Sum-rule bounds on the Van Vleck susceptibility of cis-HNOH⁺

HNOH⁺ is a chain H–N–O–H′ with dihedral angle τ (0° is cis), with z pointing from N to O and H in the yz plane on the +y side. It has N–H = 1.06 Å, N–O = 1.22 Å, O–H′ = 1.01 Å, ∠HNO = 112°, ∠H′ON = 118° and τ = 0°. Ĥ is the Coulomb Hamiltonian of 8 electrons (8 more are frozen) in 8 orbitals: 5a′² 6a′² 1a″² 7a′² of Hartree–Fock (RHF) in aug-cc-pVDZ, and the 4 virtual combinations spanning their coupled response to a magnetic field along y. Its rounded integrals define a finite-basis problem, not the continuum one. Energies are in Eh, with totals counted from E(RHF) = −130.056 Eh. The Fock levels are 5a′ −1.185 (39% on O), 6a′ −1.022 (60% on O), 1a″ −0.974 (73% on O), 7a′ −0.827 (61% on N), v₁ −0.249 (74% on N), v₂ 0.399, v₃ 0.423 and v₄ 0.945. Percentages are uncertified weights of orbitals on atoms and, below, of vectors in excitations i → a of the RHF determinant (only the largest are listed).

ψ is the lowest of 900 ¹A′ states (in Cs). An excited state n, at ω above it, has strength s = |⟨n|L_y|ψ⟩|², with the electrons' angular momentum taken about the centre of nuclear charge. Bound ξ_yy = ½Σs/ω in atomic units, from the sums m_k = Σsωᵏ, which are expectation values in ψ, and a sharp floor under ω. Bounds are rounded outwards. Widths are taken from the printed bounds; other table entries, intermediate steps and diagnostics use unrounded values.

L_y takes ψ into 864 excited ¹A″ states, as 26% 7a′ → v₂, 23% 6a′ → v₁ and 15% 5a′ → v₁. The lowest (95% 7a′ → v₁) has ω ≥ Δ = 0.133. Both ψ and Δ come from an untimed diagonalization, and are then verified. The sums are m₀ = 8.25383, m₁ = 7.28728, m₂ = 8.22492 and m₃ = 11.0411. Putting every ω at Δ gives Unsöld's ξ_yy ≤ ½m₀/Δ = 4.1269/0.133 ≈ 31.1. The mean is a₁ = m₁/m₀ = 0.88290, so by convexity ξ_yy ≥ 4.1269/0.88290 ≈ 4.67. With the variance b₁² = m₂/m₀ − a₁² ≈ 0.21699, the worst case is a 2×2 matrix with elements a₁, b₁ and a* that has one level at Δ. That needs a* = 0.133 + 0.21699/(0.88290 − 0.133) ≈ 0.4224, so ξ_yy ≤ 4.1269/(0.88290 − 0.21699/0.4224) ≈ 11.18. From m₃ the true element is a₂ ≈ 1.227, and 4.1269/(0.88290 − 0.21699/1.227) ≈ 5.84 is a lower bound again. In general the sums through m_2k fix k Lanczos steps, and ξ_yy = ½m₀/(a₁ − b₁²/(a₂ − b₂²/…)). As the derivatives of 1/ω alternate in sign, this is too low when cut off after a_k (Gauss), and too high when closed by the a* that puts a pole at Δ (Radau):
k | a_k | b_k | a* | ξ_yy ≥ | ≤ | width/middle
1 | 0.8829 | 0.4658 | 0.4224 | 4.67 | 11.18 | 82%
2 | 1.227 | 0.5267 | 0.4776 | 5.84 | 7.55 | 26%
3 | 1.230 | 0.7220 | 0.8260 | 6.19 | 6.90 | 11%
4 | 2.312 | 0.9252 | 0.7089 | 6.30 | 6.55 | 3.9%
5 | 2.286 | 1.541 | 1.639 | 6.33 | 6.46 | 2.0%
6 | 2.957 | 1.532 | 1.912 | 6.356 | 6.427 | 1.1%
7 | 3.551 | 1.643 | 1.780 | 6.372 | 6.413 | 0.64%
8 | 3.636 | 1.710 | 1.708 | 6.380 | 6.404 | 0.38%
9 | 3.791 | 1.969 | 1.995 | 6.385 | 6.399 | 0.22%

The 9 steps take 3 ms. At k = 2, Gauss puts the rounded strengths 5.558 at 0.558 and 2.696 at 1.552, and Radau 0.856 at 0.133, 5.662 at 0.742 and 1.736 at 1.713. The uncertified spectrum's main lines are 0.884 at 0.295 (76% 6a′ → v₁), 1.25 at 0.444 (50% 1a″ 7a′ → v₁²) and 1.56 at 0.843 (84% 7a′ → v₂). Radau's pole at Δ gives 43% of its bound, but the real level only 3.7% of ξ_yy. The upper side has 68% of the unrounded slack.

For comparison, coupled Hartree–Fock with all electrons and all of aug-cc-pVDZ gives ξ_yy = 8.54 (uncertified).

Changing O–H′ from 1.01 Å, with new orbitals:
O–H′ | Δ | m₀ | a₁ | b₁ | ξ_yy at k = 1 | at k = 9
0.90 Å | 0.135 | 8.311 | 0.9064 | 0.486 | [4.58, 11.20] | [6.337, 6.351]
1.20 Å | 0.129 | 8.077 | 0.8385 | 0.430 | [4.81, 11.11] | [6.452, 6.467]
1.40 Å | 0.124 | 7.886 | 0.7983 | 0.405 | [4.93, 11.21] | [6.525, 6.541]
1.60 Å | 0.119 | 7.741 | 0.7685 | 0.392 | [5.03, 11.51] | [6.606, 6.625]

So ξ_yy rises at each step from 0.90 Å to 1.60 Å.